Branching on symmetry in a 2-RDM bound: the valence electrons of H₂Al···H···H with H1 1.95 Å from Al and 0.89 Å from H5

The reacting complex H₂Al···H···H, with H1 1.95 Å from Al and 0.89 Å from H5, in a straight line. Bond lengths in Å: Al–H3, Al–H4 1.55. We keep 7 electrons in 8 localized ROHF/def2-SVP orbitals of the doublet, and freeze the other 10. Filled in the mean field: 1 = σ(H1–H5), 2 = σ(Al–H3), 3 = σ(Al–H4). Half filled: 4 = sp(Al) − s(H5). Empty: 5 = p(Al), 6 = σ*(Al–H3), 7 = σ*(Al–H4), 8 = σ*(Al–H1–H5).

H = Σ h_pq E_pq + ½ Σ (pq|rs)(E_pq E_rs − δ_qr E_ps), where E_pq = a_p†a_q + b_p†b_q, and a and b annihilate up and down electrons. Our bounds are for this finite model, defined by these rounded integrals, with h_pq = h_qp, (pq|rs) = (qp|rs) = (rs|pq) and all others zero. Repulsion integrals under 15 were replaced by their mean field. All energies are in millihartree.
h11 = −2184, h22 = −2086, h33 = −2086, h44 = −1842, h55 = −1693, h66 = −1531, h77 = −1531, h88 = −1528, h12 = −22, h13 = −22, h14 = −100, h18 = 119, h23 = −55, h24 = −36, h26 = 41, h27 = −70, h34 = −36, h36 = −70, h37 = 41, h46 = −33, h47 = −33, h48 = −64, h67 = −34, h68 = −38, h78 = −38
(11|11) = 577, (11|22) = 176, (11|33) = 176, (11|44) = 354, (11|55) = 209, (11|66) = 195, (11|77) = 195, (11|88) = 533, (22|22) = 546, (22|33) = 230, (22|44) = 245, (22|55) = 279, (22|66) = 434, (22|77) = 267, (22|88) = 198, (33|33) = 546, (33|44) = 245, (33|55) = 279, (33|66) = 267, (33|77) = 434, (33|88) = 198, (44|44) = 342, (44|55) = 266, (44|66) = 255, (44|77) = 255, (44|88) = 348, (55|55) = 312, (55|66) = 278, (55|77) = 278, (55|88) = 224, (66|66) = 393, (66|77) = 278, (66|88) = 212, (77|77) = 393, (77|88) = 212, (88|88) = 528
(14|14) = 70, (18|18) = 127, (24|24) = 19, (25|25) = 21, (26|26) = 95, (27|27) = 18, (34|34) = 19, (35|35) = 21, (36|36) = 18, (37|37) = 95, (45|45) = 27, (46|46) = 23, (47|47) = 23, (48|48) = 67, (56|56) = 20, (57|57) = 20, (67|67) = 23
(11|14) = −57, (11|18) = −76, (11|24) = 28, (11|34) = 28, (11|48) = −93, (11|67) = −23, (22|14) = 35, (22|24) = −45, (22|26) = −95, (22|36) = 35, (22|37) = 27, (22|46) = 54, (22|47) = −24, (22|48) = 50, (22|67) = 22, (22|68) = 34, (22|78) = −16, (33|14) = 35, (33|26) = 27, (33|27) = 35, (33|34) = −45, (33|37) = −95, (33|46) = −24, (33|47) = 54, (33|48) = 50, (33|67) = 22, (33|68) = −16, (33|78) = 34, (44|14) = 17, (44|18) = −16, (44|24) = 24, (44|34) = 24, (44|67) = −19, (55|14) = 40, (55|18) = −15, (55|26) = 23, (55|37) = 23, (55|48) = 45, (66|14) = 37, (66|24) = −29, (66|26) = −69, (66|36) = 21, (66|37) = 23, (66|46) = 29, (66|48) = 46, (66|67) = 16, (66|68) = 19, (77|14) = 37, (77|26) = 23, (77|27) = 21, (77|34) = −29, (77|37) = −69, (77|47) = 29, (77|48) = 46, (77|67) = 16, (77|78) = 19, (88|14) = −38, (88|18) = −83, (88|24) = 26, (88|34) = 26, (88|48) = −80, (88|67) = −19
(14|18) = −45, (14|48) = 54, (18|48) = −19, (24|26) = 30, (25|56) = 17, (26|28) = 16, (26|46) = −23, (34|37) = 30, (35|57) = 17, (37|38) = 16, (37|47) = −23, (45|58) = 16

We want a narrow window on the energy E of the lowest doublet. Does symmetry help more than further positivity conditions? The variational 2-RDM (two-electron reduced density matrix) lower bound, or bootstrap, is a semidefinite program. Its unknowns are the one- and two-body moments (expectation values), and it minimizes ⟨H⟩ under conditions that the true state meets. The moments that it finds, the minimizer, need not be those of any state. They can be taken real, and averaged over spin rotations and the changes of orbitals' signs that leave H unchanged. For an open shell, averaging over rotations makes the program smaller but the bound weaker. We start with the sum rules ⟨N⟩ = 7, ⟨E_pq N⟩ = 7⟨E_pq⟩ and ⟨S²⟩ = ¾, and with ⟨O†O⟩ ≥ 0 for every O that removes two electrons (the P condition), adds two (Q) or moves one (G). Our plan from the start is to branch on a symmetry. In the first step we compare that with some cheap conditions, and then we set a target for the gap. At each later step we try further conditions, going on to larger ones, up to a limit, if none gains much. We shortlist them by their results, and from that list keep the cheapest that meets the target, or else the cheapest that gains at least two thirds as much as the best.

For orbital 1, say, α1 = a1†a1, β1 = b1†b1, α1′ = 1 − α1, n1 = E11, m1 = 2 − n1, q1 = n1 − 1, S1 is its spin, and z1, s1 and d1 project on zero, single and double occupation. A configuration lists the number of electrons in each orbital. The upper bound comes from a trial state, here the lowest doublet eigenvector, at −9019.410. Its main configurations, with their weights rounded down, are 22210000 95.9%, 12210001 0.91%, 02210002 0.84%, 20210200 0.68%, 22010020 0.68%, 02220001 0.17%. Numbers are computed in floating point unless they are called proved. Proved bounds are rounded outwards. Unproved energies and gains can be off by 1 in their last digit, as we round them so that they add up. Working uses the printed numbers, an expectation value given without working uses the unrounded moments, and a 0 may be a small number rounded.

Step 1. P, Q and G give −9028.144, which leaves a gap of 8.734. We show a few of the moments, rounded, in units of 10⁻⁴. We mostly pick ones that differ a lot from the trial state's, or that a test below depends on.
moment | meaning | trial state | minimizer
n5 | electrons in p(Al) | 24 | 563
q4 | excess electrons in orbital 4 | 28 | −399
s4 | orbital 4 singly occupied | 9934 | 9497
z1 | σ(H1–H5) empty | 105 | 172
S1·S4 | spin correlation of σ(H1–H5) and orbital 4 | −45 | −112
E81 | an electron from σ(H1–H5) to σ*(Al–H1–H5) | −20 | −27
E81² | a pair from σ(H1–H5) to σ*(Al–H1–H5) | −1842 | −2055
Against the trial state, the minimizer changes the terms of H that move no electrons by +19.95. Among the others, it saves most on moving an electron from σ(H1–H5) to σ*(Al–H1–H5) (−4.43), then a pair from σ(H1–H5) to σ*(Al–H1–H5) (−2.71), then an electron from orbital 4 to σ*(Al–H1–H5) (−2.06).

To find the numbered tests, we scan thousands of simple inequalities at the minimizer, and pick a few that it breaks, favouring short ones with a large estimated gain.

(1) W = S1·S4 − S1·S8 vanishes unless σ(H1–H5) has an unpaired electron. If only orbital 4 has one too, W ≥ −¾, and if only 8 has, W ≥ −¼. If both have, W is 0 in the quartet and ±½√3 in the doublets. So, rounding down, W ≥ −⅞ s1.
⟨⅞ s1 + S1·S4 − S1·S8⟩ = ⅞(22) + (−112) − 4 ≈ −97, which is impossible. The trial state gives 18. Mixing in 97/115 ≈ 84% of the trial state would repair it, so alone it can close at most that much of the gap.

Erdahl's T1 condition is ⟨O†O + OO†⟩ ≥ 0 for any sum O of products of three annihilators. The three-body terms cancel. T2 is like T1, but for products of a creator followed by two annihilators. T2′ extends T2 by letting each of its two squares add its own single annihilators, on any of the same orbitals, to O. Braces limit O to some orbitals. Three sets in braces give the orbitals for each of O's three factors. Doublet or quartet limits O to that spin.
A condition's cost is its number of Lagrange multipliers: one for an equation or inequality, and r(r + 1)/2 for each spin block with r rows, which makes 6304 for P, Q and G. Its least eigenvalue is that of its matrix at the current minimizer, in the moments' units, with a row for each distinct product of operators. Its gain is the rise in the bound when we add it and solve again.
To search for good orbitals for a type of condition, we estimate the gains of many choices, solve with up to three of the most promising, and list the best. Other candidates may just take the orbitals of a numbered test. In all we solve with 8 conditions, and list 5.
condition | cost | least eigenvalue | gain
(1) alone | 1 | – | 0.344
T1 on {1,8}{4,8}{1,3,4} | 130 | −75 | 2.147
T1 on {1,4,5,8} | 220 | −75 | 2.420
quartet T2 on {1,4,7,8} | 300 | −110 | 1.931
T2′ on {1,4,8}†{1,4}{1,8} | 423 | −109 | 2.523

Now consider symmetry. Every term of H changes the number of electrons in {5} by an even amount, so an eigenstate can be taken to have a definite parity there, which is that of the number of singly occupied orbitals.
{5} is even in the trial state, which requires −s5 = 0. The minimizer has ⟨−s5⟩ = −481, which shows that it mixes in the other parity.

We can ask that a few orbitals have a positive reduced density matrix, with only the electron numbers and spins that the other orbitals can complete. Its higher moments are new unknowns, shared with any other condition on those orbitals.
We can add the density matrix of such a set with both parities, or branch: solve once with only its even states and once with only its odd ones, and take the lower of the two bounds.
orbitals | both parities | even | odd | gain
{5} | −9028.144 | −9026.914 | −8988.298 | 1.230
As planned, we branch on {5}, which gains less than the best of the conditions above, even though we put a low cap on their cost. Adding all of T1 instead would gain 6.485 at a cost of 15792. The odd branch is already above the trial state, so only the even one needs more work, and its gap is 7.504. We set a target of 1. From now on, a density matrix keeps only the states that can occur in that branch.

Step 2.
moment | meaning | trial state | minimizer
d8 | σ*(Al–H1–H5) doubly occupied | 89 | 155
m1m2 | holes in σ(H1–H5) times holes in σ(Al–H3) | 6 | 285
m1m3 | holes in σ(H1–H5) times holes in σ(Al–H4) | 6 | 285
m1n8 | holes in σ(H1–H5) times electrons in σ*(Al–H1–H5) | 480 | 618
E81² | a pair from σ(H1–H5) to σ*(Al–H1–H5) | −1842 | −2062

The negative eigenvalues of the whole T1 matrix, over spin orbitals, add up to −3341 in those units, with most weight on products of the orbitals 148 (7%), 236 (4%), 237 (4%) and 168 (3%). Those of T2 add up to −15416, led by 8†48 (3%), 8†18 (2%), 1†14 (2%) and 1†18 (2%).

(2) This tests a diagonal element of T1 on σ(H1–H5), orbital 4 and σ*(Al–H1–H5), with u = a1a4a8, writing (u,v) for ⟨u†v + vu†⟩.
(u,u) = ⟨α1α4α8 + α1′α4′α8′⟩ = ⟨α1′ − α1′α4 − α1′α8 + α4α8⟩ = 173 − 94 − 153 + 40 = −34, which is impossible. The trial state gives 2.1.

(3) The spin of σ*(Al–H1–H5) can't pair fully with orbital 4 and σ*(Al–H3) at once. They have spin j ≤ 1, and its product with a spin ½ is at least −(j + 1)/2. So S8·(S4 + S6) ≥ −s8.
⟨s8 + S4·S8 + S6·S8⟩ = 14 + (−70) + (−6) = −62, which is impossible. The trial state gives 68.

A density matrix has a row for each allowed state. Higher moments are chosen to make the least eigenvalue as large as possible, even where kept conditions share them.
We solve with 15 conditions, and list 10.
condition | cost | least eigenvalue | gain
(2) alone | 1 | – | 0.347
T1 on {1,4,8} | 37 | −42 | 1.491
quartet T1 on {1,2,4,6,8} | 55 | −35 | 0.377
density matrix of {1,4,8} | 105 | −5.2 | 2.118
density matrix of {4,6,8} | 105 | −4.7 | 0.328
T2 on {1,8}†{1,8}{1,4,8} | 157 | −69 | 1.445
(3) for every choice of orbitals | 168 | – | 0.168
T1 on {1,4,6,8} | 220 | −43 | 1.639
T2′ on {1,4,8}†{1,4}{1,8} | 423 | −75 | 1.834
doublet T2 on {2,3,7}†{4,7}{2,3,4} | 561 | −58 | 0.739
We keep T1 on {1,4,8}, and the gap falls to 6.013.

Step 3.
moment | meaning | trial state | minimizer
d6 | σ*(Al–H3) doubly occupied | 80 | 115
m1m2 | holes in σ(H1–H5) times holes in σ(Al–H3) | 6 | 275
m1m3 | holes in σ(H1–H5) times holes in σ(Al–H4) | 6 | 275
S4·S6 | spin correlation of orbital 4 and σ*(Al–H3) | 0 | 22
E62² | a pair from σ(Al–H3) to σ*(Al–H3) | −1672 | −1832

The negative eigenvalues of T1 add up to −2976, led by 236 (4%), 237 (4%), 246 (4%) and 347 (4%). Those of T2 add up to −13941, led by 6†27 (2%), 7†36 (2%), 6†26 (2%) and 7†37 (2%).

(4) The spin of orbital 4 can couple to σ*(Al–H3) only while that holds one electron, and S4·S6 is −¾ in a singlet and ¼ in a triplet. So S4·S6 ≤ ¼ s6.
⟨¼ s6 − S4·S6⟩ = ¼(22) − 22 = −16.5, which is impossible. The trial state gives 4.3. So alone it can close at most 16.5/20.8 ≈ 79% of the gap.

A triangle inequality says that the probabilities of an occupation pattern on three spin orbitals and of its opposite have a nonnegative sum.
We solve with 29 conditions, and list 12. From a long list like this one we also drop some at random, but never the best of all.
condition | cost | least eigenvalue | gain
(4) alone | 1 | – | 0.035
density matrix of {4,6} | 15 | −9.6 | 0.043
quartet T1 on {2,3,6,7,8} | 55 | −20 | 0.140
density matrix of {1,4,8} | 105 | −2.4 | 0.627
T1 on {2,3}{6,7}{2,3,6,7} | 146 | −37 | 0.413
T1 on {2,3,4,6,7} | 875 | −64 | 1.182
density matrix of {2,3,4,6} | 944 | −1.7 | 1.744
all triangle inequalities | 1120 | −5.8 | 0.042
T2′ on {2,3,4,6,8}†{2,3}{4,6} | 1485 | −60 | 0.872
T1 on {2,3,4,6,7,8} | 2695 | −74 | 2.061
T2 on {2,4,6,7,8}†{6,7}{2,3,4,7} | 3480 | −63 | 1.462
T1 on {2,3,4}{2,3,6,7}{2,4,5,6,7,8} | 3487 | −70 | 1.856
We keep the density matrix of {2,3,4,6}, and the gap falls to 4.269.

Step 4.
moment | meaning | trial state | minimizer
m1m3 | holes in σ(H1–H5) times holes in σ(Al–H4) | 6 | 292
m1n7 | holes in σ(H1–H5) times electrons in σ*(Al–H4) | 6 | 288
m2n7 | holes in σ(Al–H3) times electrons in σ*(Al–H4) | 9 | 173
S4·S7 | spin correlation of orbital 4 and σ*(Al–H4) | 0 | 19
E62² | a pair from σ(Al–H3) to σ*(Al–H3) | −1672 | −1792
Against the trial state, the minimizer changes the terms of H that move no electrons by +9.53. Among the others, it saves most on moving a pair from σ(Al–H3) to σ*(Al–H3) (−1.14), then an electron from σ(H1–H5) to σ*(Al–H1–H5) (−1.07), then two electrons from σ(Al–H3) to σ*(Al–H3) and σ*(Al–H1–H5) (−0.86).

The negative eigenvalues of T1 add up to −2283, led by 237 (8%), 148 (4%), 178 (4%) and 347 (4%). Those of T2 add up to −10568, led by 8†17 (2%), 7†35 (2%), 6†37 (2%) and 7†37 (2%).

(5) X = α2′ + α3′ − β7 takes integer values, so X(X − 1) ≥ 0.
⟨½X(X − 1)⟩ = ⟨β7 + α2′α3′ − α2′β7 − α3′β7⟩ = 114 + 26 − 44 − 110 = −14, which is impossible. The trial state gives 4.3.

(6) The spin of orbital 4 can couple to σ*(Al–H4) only while that holds one electron. So S4·S7 ≤ ¼ s7.
⟨¼ s7 − S4·S7⟩ = ¼(19) − 19 = −14.25, which is impossible. The trial state gives 4.3.

We solve with 16 conditions, and list 11.
condition | cost | least eigenvalue | gain
density matrix of {4,7} | 15 | −9.7 | 0.037
(5) for every choice of orbitals | 168 | – | 0.097
quartet T1 on {1,2,3,4,6,7,8} | 630 | −29 | 0.382
T2 on {2,3,4,6,7}†{7}{2,3,4,8} | 1030 | −48 | 0.645
all triangle inequalities | 1120 | −15 | 0.114
quartet T1 | 1596 | −29 | 0.410
T1 on {2,3,4,6,7,8} | 2695 | −51 | 1.021
quartet T2 on {1,2,3,4,5,7}†{3,4,7,8}{1,4,5,7,8} | 3570 | −30 | 0.894
T1 on {1,2,3,4,7}{1,2,3,4,6,8}{2,3,4,6,7,8} | 6735 | −60 | 1.917
T1 on {1,2,3,4,6,7,8} | 6958 | −62 | 1.945
T2′ on {1,2,3,4,7,8}†{1,3,4}{4,7,8} | 7731 | −64 | 1.309
The last addition has raised the gain of all triangle inequalities from 0.042 to 0.114. We keep T1 on {1,2,3,4,7}{1,2,3,4,6,8}{2,3,4,6,7,8}, and the gap falls to 2.352.

Step 5.
moment | meaning | trial state | minimizer
n5 | electrons in p(Al) | 24 | 123
z3 | σ(Al–H4) empty | 94 | 115
m1m2 | holes in σ(H1–H5) times holes in σ(Al–H3) | 6 | 184
E53² | a pair from σ(Al–H4) to p(Al) | −460 | −784
E73E74 | electrons from σ(Al–H4) to σ*(Al–H4) and from orbital 4 to σ*(Al–H4) | 266 | 375

The negative eigenvalues of T1 add up to −222, led by 357 (26%), 256 (18%), 337 (8%) and 345 (6%). Those of T2 add up to −1857, led by 3†37 (4%), 7†37 (4%), 4†18 (3%) and 8†18 (3%).

(7) This tests the amplitude for moving two electrons from σ(Al–H4) and orbital 4 to σ*(Al–H4) with the T2 operators u = b3†a3a7, v = b4†a3a7 and w = b7†a3a4.
(u,u) = ⟨α3β3′α7 + α3′β3α7′⟩ = ⟨α3′ − α3′β3′ − α3′α7 + β3′α7⟩ = 119 − 115 − 96 + 95 = 3
(v,v) = ⟨α3β4′α7 + α3′β4α7′⟩ = ⟨α7 + α3′β4 − α3′α7 − β4α7⟩ = 100 + 57 − 96 − 45 = 16
(w,w) = ⟨α3α4β7′ + α3′α4′β7⟩ = ⟨α4 − α3′α4 + α3′β7 − α4β7⟩ = 4988 − 58 + 95 − 45 = 4980
(u,v) = ⟨b4†b3α3′ − b4†b3α7⟩ = 4 − 9 = −5
(u,w) = ⟨−a7†b7†b3a4⟩ = −188
(v,w) = ⟨−a7†b7†b4a4⟩ = −4
For O = 20u + 5v + w, (O,O) = 400(3) + 25(16) + 4980 + 200(−5) + 40(−188) + 10(−4) = −1980, which is impossible. The trial state gives 1862. So alone it can close at most 1980/3842 ≈ 52% of the gap.

We solve with 13 conditions, and list 11.
condition | cost | least eigenvalue | gain
(7) alone | 1 | – | 0.037
density matrix of {3,4,7} | 105 | −0.88 | 0.189
all triangle inequalities | 1120 | 0 | 0.000
density matrices of {2,3,4,7} and {3,4,7,8} | 1888 | −0.50 | 0.680
T2 on {2,3,4,6,7,8}†{3,7}{2,4,7} | 2676 | −13 | 0.274
T1 on {2,3,4,5,7,8} | 2695 | −13 | 0.370
T1 on {1,2,3,4,6,7,8} | 6958 | −1.3 | 0.028
doublet T2 on {2,3,4,6,7,8}†{3,4,7}{2,3,4,6,7} | 8001 | −20 | 0.372
all of T1 | 15792 | −14 | 0.684
doublet T2 on {2,3,4,5,7,8}†{2,3,4,6,7}{2,4,5,6,7} | 20910 | −17 | 0.381
quartet T2 | 25200 | −15 | 0.763
The last addition has cut the gain of all triangle inequalities from 0.114 to 0.000. We keep the density matrices of {2,3,4,7} and {3,4,7,8}, and the gap falls to 1.672.

Step 6.
moment | meaning | trial state | minimizer
n5 | electrons in p(Al) | 24 | 95
m1m2 | holes in σ(H1–H5) times holes in σ(Al–H3) | 6 | 200
m1n6 | holes in σ(H1–H5) times electrons in σ*(Al–H3) | 6 | 166
m2n8 | holes in σ(Al–H3) times electrons in σ*(Al–H1–H5) | 15 | 167
E62E82 | electrons from σ(Al–H3) to σ*(Al–H3) and from σ(Al–H3) to σ*(Al–H1–H5) | −285 | −414

The negative eigenvalues of T1 add up to −155, led by 357 (24%), 256 (20%), 148 (5%) and 158 (4%). Those of T2 add up to −1216, led by 4†18 (4%), 8†18 (4%), 1†18 (3%) and 8†48 (3%).

We solve with 8 conditions, and list 7.
condition | cost | least eigenvalue | gain
density matrix of {1,2,4,8} | 944 | −0.74 | 0.430
quartet T1 | 1596 | −6.4 | 0.040
all of T1 | 15792 | −9.1 | 0.316
doublet T2 on {1,4,6,7,8}†{1,4,6,7}{1,2,3,4,6,7,8} | 20100 | −10 | 0.098
quartet T2 | 25200 | −11 | 0.388
T2′ on {1,3,4,6,7,8} | 30201 | −55 | 0.748
T2 on {1,2,3,4,6,7,8}†{3,4,6,7,8}{1,2,3,4,6,8} | 57456 | −23 | 0.642
We keep T2′ on {1,3,4,6,7,8}, and the gap falls to 0.924.

That meets the target. Without branching, the same additions and the density matrix of {5} with both parities would leave 1.059. For comparison, the even branch would leave 2.053 with all of T1 at a cost of 15792, or 0.164 with all of T2′ at a cost of 164856.

For the member of the multiplet with Sz = S, which S₊ annihilates, instead of the average over rotations, P, Q and G alone would cost 18200 and leave an energy gap of 3.593.

For the conditions that we kept, the Lagrange multipliers write H as a constant plus terms with nonnegative expectation values (a sum-of-squares certificate, too long to print). Rounding them and the trial state, checking in exact arithmetic and rounding the result outwards proves that the odd branch is at least −8988.299, and that −9020.335 ≤ E ≤ −9019.410.
Evaluating the certificate in the trial state shows where the remaining gap is, rounded so as to add up: 0.082 in P, 0.140 in Q, 0.157 in G, 0.109 in the density matrix of {2,3,4,6}, 0.139 in T1 on {1,2,3,4,7}{1,2,3,4,6,8}{2,3,4,6,7,8}, 0.135 in the density matrices of {2,3,4,7} and {3,4,7,8} and 0.162 in T2′ on {1,3,4,6,7,8}. The other conditions have under 0.001 each.